Ground state of 4 logarithmic charges on the interval (−1, 1) beside 3 fixed charges

4 classical unit charges move on the interval (−1, 1), with the pair energy −ln|x − x′|. Each also has the energy U(x) = −2 ln|x + 1| − (3/2) ln|x| − 3 ln|x − 1|, from a charge 2 fixed at −1, a charge 3/2 fixed at 0 and a charge 3 fixed at 1. Find the lowest energy E₀, and how many charges lie on each side of 0.

Bounds, including the cost of any other n, are rounded outwards (lower ones down, upper ones up). Gaps come from the printed bounds.

With the order fixed, and the number n of charges left of 0, every term is convex, so the energy lies above its tangent plane and a stationary point is that sector's minimum. Following Stieltjes, let y = Π(x − x_i). The force on x_i from the other mobile charges is y″/(2y′), and must equal U′ = −2/(x + 1) − (3/2)/x − 3/(x − 1). So (x³ − x)y″ + (13x² + 2x − 3)y′ vanishes at all 4 zeros of y, and is a multiple of y. The leading power fixes the factor as 64x + λ, with λ still free.

Moving 64xy to the left leaves a tridiagonal eigenvalue problem for λ:
1 ↦ −64x
x ↦ −51x² + 2x − 3
x² ↦ −36x³ + 4x² − 8x
x³ ↦ −19x⁴ + 6x³ − 15x²
x⁴ ↦ 8x⁴ − 24x³
The leading minors of λ minus this matrix, by the three-term recursion, are
λ
λ² − 2λ − 192
λ³ − 6λ² − 592λ + 768
λ⁴ − 12λ³ − 1096λ² + 5400λ + 99072
λ⁵ − 20λ⁴ − 1456λ³ + 16904λ² + 325824λ − 1142784

The last has 5 real roots. Each gives a y with a different n, as isolating its zeros in interval arithmetic shows, so every sector is covered. Σx and E use the unrounded zeros.
λ | Σx | zeros | n | E, at least
−31.572 | −2.083 | −0.839, −0.643, −0.414, −0.186 | 4 | 13.7435
−13.484 | −1.131 | −0.81, −0.577, −0.301, 0.556 | 3 | 10.3333
3.139 | −0.256 | −0.77, −0.478, 0.346, 0.646 | 2 | 9.953608
20.792 | 0.673 | −0.697, 0.21, 0.457, 0.703 | 1 | 12.4954
41.124 | 1.743 | 0.135, 0.323, 0.538, 0.748 | 0 | 18.3530
Each sector attains its E, so 9.953608 ≤ E₀ ≤ 9.953609, with n = 2. Any other n costs at least 0.37 more. For n = 2, y ≈ x⁴ + 0.2558x³ − 0.6463x² − 0.08615x + 0.08233.

Cluster bounds, for comparison. Averaging over all subsets of m charges, E is 12/(m(m − 1)) times the mean energy of a subset in the weaker field tU, with t = (m − 1)/3. The same equation gives a subset's minimum. The last column is the gap per pair, relative to the unit coupling.
m | t | best positions | minimum | factor | lower bound | gap
2 | 1/3 | −0.688, 0.54 | 1.03132 | 6 | 6.187 | 63%
3 | 2/3 | −0.773, −0.404, 0.552 | 4.38152 | 2 | 8.763 | 20%